Classical Heisenberg spins on the rectangular lattice, with J₁, J₂, J₃, J₄ and J₅

The infinite rectangular lattice consists of the integer points (x, y), with metric R² = x² + 2y². Each site has a classical unit vector S in three dimensions, and H = Σ J Sᵢ·Sⱼ, counting each pair once, with couplings labelled by symmetry class.

class | R² | example | pairs per site
1 | 1 | (0,0) to (1,0) | 1
2 | 2 | (0,0) to (0,1) | 1
3 | 3 | (0,0) to (1,1) | 2
4 | 4 | (0,0) to (2,0) | 1
5 | 6 | (0,0) to (2,1) | 2

Bound the ground-state energy per site, E₀, for (J₁, J₂, J₃, J₄, J₅) = (4, 1, −1, 1, −1), (12, −5, 3, −3, 1), (−12, 9, −7, 7, −1) and (−6, 3, −4, 2, 2).

Decimal bounds are rounded outwards (lower ones down, upper ones up). Gaps come from the printed bounds.

The Luttinger–Tisza method relaxes |S| = 1 on every site to ⟨|S|²⟩ = 1 on average. The energy is then a quadratic form in Fourier modes, so E₀ ≥ min λ(k), where λ is Λ = ½ Σ J e^(ik·r), summed over the separations r. Here k·r = ux + vy.
Λ = J₁ cos u + J₂ cos v + 2J₃ cos u cos v + J₄ cos 2u + 2J₅ cos 2u cos v

Symmetric points of the zone give:
k₁ = (0°, 0°): J₁ + J₂ + 2J₃ + J₄ + 2J₅
k₂ = (180°, 0°): J₂ + J₄ + 2J₅ − J₁ − 2J₃
k₃ = (0°, 180°): J₁ − J₂ − 2J₃ + J₄ − 2J₅
k₄ = (180°, 180°): 2J₃ + J₄ − J₁ − J₂ − 2J₅

For (4, 1, −1, 1, −1), in terms of each class's mean C = ⟨Sᵢ·Sⱼ⟩, the energy per site is E = 4C₁ + C₂ − 2C₃ + C₄ − 2C₅ ≥ −10. A squared sum of the spins a, b, c, … of a cluster is never negative, and averaging it over the cluster's symmetry images constrains these means. Brackets give the classes of its pairs. Elaborate squares can do better than simple ones, but are listed only where they match the best bound from λ.
On the triangle a (0,0), b (1,0), c (2,1) [ab in class 1; bc in 3; ac in 5], L₁ = ⟨|a + b − c|²⟩ = 3 + 2C₁ − 2C₃ − 2C₅ ≥ 0.
On the straight row a (0,0), b (1,0), c (2,0) [ab, bc in 1; ac in 4], L₂ = ⟨|a + b + c|²⟩ = 3 + 4C₁ + 2C₄ ≥ 0. So E + 11/2 = L₁ + (1/2)L₂ + (1 + C₂) ≥ 0.
In floating point, λ = 2, −2, 8, −4 at the symmetric points. A numerical search suggests the line k = (q, 180°). Along it, with t = cos q, λ = 6t² + 6t − 4, which is least at t = −1/2, where it is −11/2. The least found is −11/2, at k = (120°, 180°).
Coplanar spins at azimuth k·r on the site at r, with k = (120°, 180°), all at polar angle 90° (as whenever none is given), have C = (−1/2, −1, 1/2, −1/2, 1/2) and E = −11/2. So E₀ = −11/2. Relative to the size of the upper bound, the gaps were 82% (bonds) and 0 (squares). The lower bound used only ⟨|S|²⟩ = 1, so it holds for every mode. The uniform mode has eigenvalue 2, so at magnetization M, E ≥ −11/2 + (15/2)M², and a field h ≥ 15, which adds −hM, saturates the spins.

For (12, −5, 3, −3, 1), E = 12C₁ − 5C₂ + 6C₃ − 3C₄ + 2C₅ ≥ −28.
On (0,0), (2,0), (0,1) [ac in 2; ab in 4; bc in 5], ⟨|2a − b − c|²⟩ = 6 − 4C₂ − 4C₄ + 2C₅, so L₃ = 3 − 2C₂ − 2C₄ + C₅ ≥ 0.
On (0,0), (2,0), (1,1) [ac, bc in 3; ab in 4], ⟨|a + b + 2c|²⟩ = 6 + 8C₃ + 2C₄, so L₄ = 3 + 4C₃ + C₄ ≥ 0. So E + 24 = 2L₃ + L₄ + 12(1 + C₁) + (1 − C₂) + 2(1 + C₃) ≥ 0.
Here λ = 12, −24, 6, −6 at the symmetric points. The least found is −24, at k₂.
Collinear spins with k = (180°, 0°) have C = (−1, 1, −1, 1, 1) and E = −24. So E₀ = −24. The gaps were 17% (bonds) and 0 (squares).

For (−12, 9, −7, 7, −1), E = −12C₁ + 9C₂ − 14C₃ + 7C₄ − 2C₅ ≥ −44.
On a (−1,0), b (0,0), c (1,0), d (0,1) [ab, bc in 1; bd in 2; ad, cd in 3; ac in 4], ⟨|b + d − a − c|²⟩ = 4 − 4C₁ + 2C₂ − 4C₃ + 2C₄, so L₅ = 2 − 2C₁ + C₂ − 2C₃ + C₄ ≥ 0.
On the rectangle a (0,0), b (1,0), c (0,1), d (1,1) [ab, cd in 1; ac, bd in 2; ad, bc in 3], ⟨|a − b + c − d|²⟩ = 4 − 4C₁ + 4C₂ − 4C₃, so L₆ = 1 − C₁ + C₂ − C₃ ≥ 0.
On a (0,0), b (1,0), c (2,0), d (0,1) [ab, bc in 1; ad in 2; bd in 3; ac in 4; cd in 5], L₇ = ⟨|a + b + 2c − d|²⟩ = 7 + 6C₁ − 2C₂ − 2C₃ + 4C₄ − 4C₅ ≥ 0. So E + 73/4 = 6L₅ + (3/2)L₆ + (1/4)L₇ + 2(1 + C₂) + (1 − C₅) ≥ 0.
Here λ = −12, 40, 2, −2 at the symmetric points. A numerical search suggests the line k = (q, 180°). Along it, with t = cos q, λ = 18t² + 2t − 18, which is least at t = −1/18, where it is −325/18. The least found is −18.0556, at k = (93.2°, 180°). A grid of N steps along each reciprocal period misses at most B(2π/N)²/8, where B sums bounds on Λ's second derivatives in those phases. With B = 87, the grids N = 8, 64, 8192 (refined only where needed, in interval arithmetic) have the least λ = −18, −18.0231, −18.05555, and so prove E₀ ≥ −24.8, −18.128, −18.0556.
Coplanar spins with k = (93.2°, 180°) have C = (−0.05582, −1, 0.05582, −0.99377, 0.99377) and E ≤ −18.0555. So −18.0556 ≤ E₀ ≤ −18.0555. The gaps were 144% (bonds), 1.1% (squares) and 0.00055% (Luttinger–Tisza, all from the grid and rounding).

For (−6, 3, −4, 2, 2), E = −6C₁ + 3C₂ − 8C₃ + 2C₄ + 4C₅ ≥ −23.
On the sites of L₂, ⟨|2b − a − c|²⟩ = 6 − 8C₁ + 2C₄, so L₈ = 3 − 4C₁ + C₄ ≥ 0.
On the rectangle a (0,0), b (2,0), c (0,1), d (2,1) [ac, bd in 2; ab, cd in 4; ad, bc in 5], ⟨|a − b − c + d|²⟩ = 4 − 4C₂ − 4C₄ + 4C₅, so L₉ = 1 − C₂ − C₄ + C₅ ≥ 0.
On the parallelogram a (−1,0), b (0,0), c (0,1), d (1,1) [ab, cd in 1; bc in 2; ac, bd in 3; ad in 5], ⟨|b + c − a − d|²⟩ = 4 − 4C₁ + 2C₂ − 4C₃ + 2C₅, so L₁₀ = 2 − 2C₁ + C₂ − 2C₃ + C₅ ≥ 0.
On a (0,0), b (1,0), c (2,0), d (0,1), e (1,1), f (2,1) [ab, bc, de, ef in 1; ad, be, cf in 2; ae, bd, bf, ce in 3; ac, df in 4; af, cd in 5], ⟨|a − b + c + d − e + f|²⟩ = 6 − 8C₁ + 6C₂ − 8C₃ + 4C₄ + 4C₅, so L₁₁ = 3 − 4C₁ + 3C₂ − 4C₃ + 2C₄ + 2C₅ ≥ 0.
On the sites of L₄, ⟨|2c − a − b|²⟩ = 6 − 8C₃ + 2C₄, so L₁₂ = 3 − 4C₃ + C₄ ≥ 0. So E + 15/2 = (1/16)L₈ + (9/8)L₉ + (3/8)L₁₀ + (5/4)L₁₁ + (9/16)L₁₂ ≥ 0.
Here λ = −5, 23, −3, −7 at the symmetric points. A numerical search suggests the line k = (q, 0). Along it, with t = cos q, λ = 12t² − 14t − 3, which is least at t = 7/12, where it is −85/12. The least found is −85/12, at k = (54.3°, 0°). With B = 53, the grids N = 8, 64, 8192 have the least λ = −7, −7.0741, −85/12, and so prove E₀ ≥ −11.1, −7.138, −7.0834.
Coplanar spins with k = (54.3°, 0°) have C = (0.58354, 1, 0.58354, −0.31896, −0.31896) and E ≤ −7.0833. So −7.0834 ≤ E₀ ≤ −7.0833. The gaps were 225% (bonds), 5.9% (squares) and 0.0014% (Luttinger–Tisza, all from the grid and rounding).